Random pinning in a harmonic triangular tube: the zero-point energy

Atoms of mass 1 on the infinite triangular tube (three legs, joined by a triangle of rungs at every step) have one displacement x each. A site has 2 leg bonds and 2 rung bonds. A bond costs ½K(x_i − x_j)², with K = 1 (leg) and 3 (rung), and each site has a tether x². Independently, with probability 1/2, each tether has its stiffness multiplied by 9.
Bound the quantum ground-state energy per atom, e, with ħ = 1.

Bounds and ranges, including those in percent, are rounded outwards (lower ends down, upper ends up). Gaps and other percentages come from the printed bounds.

Let ξ = 1 or 9 be the factor on a tether's stiffness, so that ξ_k = ⟨ξᵏ⟩ = 5, 41, 365, 3281. With D the force-constant matrix in mass-weighted coordinates, e = ½ tr √D per atom. This is 1.527843 to 1.527844 if every ξ = 1, and 2.539409 to 2.539410 if every ξ = 9. It is jointly concave in the ξ's and, as a trace norm, jointly convex in their square roots. By Jensen's inequality, the uniform crystal with ξ = 5 gives e ≤ 2.103, and that with ξ = 4 = ⟨√ξ⟩² gives e ≥ 1.977. Raising one ξ lowers D^(−1/2), and with it the slope of e in any other, so e is also concave in the probability. Two pure domains thus give e ≥ 1/2 × 1.527843 + 1/2 × 2.539409 ≥ 2.033.

At most μ₀ = 1 mode per atom can have ω > 0. The moments μ_k = tr Dᵏ per atom are sums over closed walks on the atoms. Staying has the weight (8 + 2ξ)/m, and stepping along a bond −K/m. Using one tether j times brings a factor ξ_j:
μ₁ = 8 + 2ξ₁ = 18
μ₂ = 84 + 32ξ₁ + 4ξ₂ = 408
μ₃ = 938 + 504ξ₁ + 96ξ₂ + 8ξ₃ = 10314
μ₄ = 10756 + 7504ξ₁ + 1856ξ₂ + 160ξ₁² + 256ξ₃ + 16ξ₄ = 274308

Now 2e sums ω over the modes, and μ_k sums ω²ᵏ. By Hölder's inequality, e ≤ ½√(μ₀μ₁) ≤ 2.1214 and e ≥ ½√(μ₁³/μ₂) ≥ 1.8903. Polynomials that are nonnegative for ω ≥ 0 and have no odd power beyond ω, summed over the modes, do better:
(ω − 3)²(ω − 5)²(ω² + 16ω + 79) = ω⁶ − 83ω⁴ + 3811ω² − 15360ω + 17775 ≥ 0, so 30720e ≤ 17775μ₀ + 3811μ₁ − 83μ₂ + μ₃, or e ≤ 2.0451.
ω(ω − 4)²(ω − 5)²(101ω³ + 1818ω² + 11821ω + 29160) = 101ω⁸ − 8682ω⁶ + 291381ω⁴ − 5769200ω² + 11664000ω ≥ 0, so 23328000e ≥ 5769200μ₁ − 291381μ₂ + 8682μ₃ − 101μ₄, or e ≥ 2.0063.

Such polynomials with n double roots need the moments up to μ_2n, and the best roots are Gauss nodes. The moments are exact, from an expansion in the fluctuations of ξ with the listed number of terms.
n | μ_2n/μ_(2n−1) | terms | e ≥ | e ≤ | gap/upper bound | seconds from n − 1 to n
2 | 26.6 | 20 | 2.0188 | 2.0445 | 1.3% | 0.002
3 | 27.7 | 58 | 2.0341 | 2.0405 | 0.31% | 0.002
4 | 28.2 | 158 | 2.03853 | 2.03977 | 0.061% | 0.003
5 | 28.5 | 409 | 2.03927 | 2.03967 | 0.020% | 0.003
6 | 28.7 | 1025 | 2.039555 | 2.039643 | 0.0043% | 0.006
8 | 29.0 | 5948 | 2.039630 | 2.039638 | 0.00039% | 0.03
In all, 2.039630 ≤ e ≤ 2.039638.

The random mixture lies 0.295% to 0.296% above two pure domains. At other probabilities, with n = 14:
probability | μ₁ | μ₂ | e ≥ | e ≤ | excess over domains
0.1 | 11.6 | 177.6 | 1.631400 | 1.631401 | 0.147% to 0.148%
0.25 | 14 | 264 | 1.785536 | 1.785537 | 0.269% to 0.270%
0.75 | 22 | 552 | 2.290771 | 2.290772 | 0.185% to 0.187%
0.9 | 24.4 | 638.4 | 2.440228 | 2.440229 | 0.080% to 0.082%